The critical coupling of a well with an algebraic tail in two dimensions

(a) A particle in two dimensions has H = p² − λv, with ħ = 1, v = y³(1 + y/2) and y = 1/(1 + r²). Enclose the coupling λ₁ above which it has a negative level with angular momentum ℓ = 1.
(b) As in (a), with v = y³(1 + 2y).
(c) As in (a), with v = y³(1 + 3y).

Bounds are rounded outwards (lower ones down, upper ones up), and β is rounded up. Gaps and percentages come from the rounded numbers as printed.

(a) Writing ψ = re^(iθ)f(r) makes f a radial function in 4 dimensions, with ∇²f = f″ + 3f′/r and weight r³. Below, f, g, h and both sides of the rule for −∇² carry an unwritten factor y, which gives the zero-energy decay. Let G invert f ↦ −∇²f; here −∇² takes yⁿ to (4n + 4)[(n + 2)yⁿ⁺² − nyⁿ⁺¹]. Then 1/λ₁ is the top eigenvalue of the positive Birman–Schwinger operator K = Gv. The trace of K is ∫rv dr/2 = 1/6, so λ₁ ≥ 6.

For f > 0 and g = Kf, −∇²g = vf, so Barta's inequality and the Rayleigh quotient of g give inf f/g ≤ λ₁ ≤ ∫vfg/∫vg². Integrals use ∫yⁿ⁺¹/∫yⁿ = n/(n + 2) with that factor squared and the weight, in units of ∫y².

With f = 1, vf = y³ + y⁴/2 and g = (1/96)h, where h = 5 + 5y + y².
  (5 + 5y + y²)(f/g − 26/3) = 158/3 − 130y/3 − 26y²/3 = (1 − y)(52 + 26y/3) + 2/3 ≥ 0
  ∫vfh = 5/2 + 9/4 + 7/10 + 1/14 = 773/140
  ∫vh² = 25/2 + 75/4 + 12 + 55/14 + 9/14 + 1/24 = 8041/168
So λ₁ ≥ 26/3 > 8.66 and λ₁ ≤ 96·(773/140)/(8041/168) < 11.08.

By the trace, K's other eigenvalues are at most 1/6 − 40205/445248 ≤ 0.077 = β. This f has ∫vf² = 1/2 + 3/20 = 13/20, and Temple's inequality for K gives λ₁ ≥ (∫vfg − β∫vf²)/(∫vg² − β∫vfg) = (773/13440 − 0.077·(13/20))/(8041/1548288 − 0.077·(773/13440)) > 9.76.

So 9.76 ≤ λ₁ ≤ 11.08, a gap of 12% of λ₁ itself. Numerically (uncertified) λ₁ ≈ 10.990. On the same scale the lower bounds 6.00, 8.66 and 9.76 miss it by 45%, 21% and 11%, and the upper by 0.82%.

(b) The trace of K is ∫rv dr/2 = 7/24, so λ₁ ≥ 24/7 > 3.428.

With f = 1, vf = y³ + 2y⁴ and g = (1/24)h, where h = 2 + 2y + y².
  (2 + 2y + y²)(f/g − 24/5) = 72/5 − 48y/5 − 24y²/5 = (1 − y)(72/5 + 24y/5) ≥ 0
  ∫vfh = 1 + 9/5 + 1 + 2/7 = 143/35
  ∫vh² = 2 + 24/5 + 24/5 + 20/7 + 27/28 + 1/6 = 6547/420
So λ₁ ≥ 24/5 = 4.8 and λ₁ ≤ 24·(143/35)/(6547/420) = 41184/6547 < 6.291.

By the trace, K's other eigenvalues are at most 7/24 − 6547/41184 ≤ 0.14 = β. This f has ∫vf² = 1/2 + 3/5 = 11/10, and Temple's inequality for K gives λ₁ ≥ (∫vfg − β∫vf²)/(∫vg² − β∫vfg) = (143/840 − 0.14·(11/10))/(6547/241920 − 0.14·(143/840)) = 98208/19531 > 5.028.

So 5.028 ≤ λ₁ ≤ 6.291, a gap of 20% of λ₁ itself. Numerically (uncertified) λ₁ ≈ 6.2293. On the same scale the lower bounds 3.428, 4.800 and 5.028 miss it by 45%, 23% and 19%, and the upper by 0.99%.

(c) The trace of K is ∫rv dr/2 = 3/8, so λ₁ ≥ 8/3 > 2.66.

With f = 1, vf = y³ + 3y⁴ and g = (1/48)h, where h = 5 + 5y + 3y².
  (5 + 5y + 3y²)(f/g − 11/3) = 89/3 − 55y/3 − 11y² = (1 − y)(88/3 + 11y) + 1/3 ≥ 0
  ∫vfh = 5/2 + 6 + 18/5 + 9/7 = 937/70
  ∫vh² = 25/2 + 75/2 + 41 + 195/7 + 297/28 + 9/4 = 922/7
So λ₁ ≥ 11/3 > 3.66 and λ₁ ≤ 48·(937/70)/(922/7) = 11244/2305 < 4.88.

By the trace, K's other eigenvalues are at most 3/8 − 2305/11244 ≤ 0.18 = β. This f has ∫vf² = 1/2 + 9/10 = 7/5, and Temple's inequality for K gives λ₁ ≥ (∫vfg − β∫vf²)/(∫vg² − β∫vfg) = (937/3360 − 0.18·(7/5))/(461/8064 − 0.18·(937/3360)) = 27084/7027 > 3.85.

So 3.85 ≤ λ₁ ≤ 4.88, a gap of 21% of λ₁ itself. Numerically (uncertified) λ₁ ≈ 4.828. On the same scale the lower bounds 2.66, 3.66 and 3.85 miss it by 45%, 24% and 20%, and the upper by 1.1%.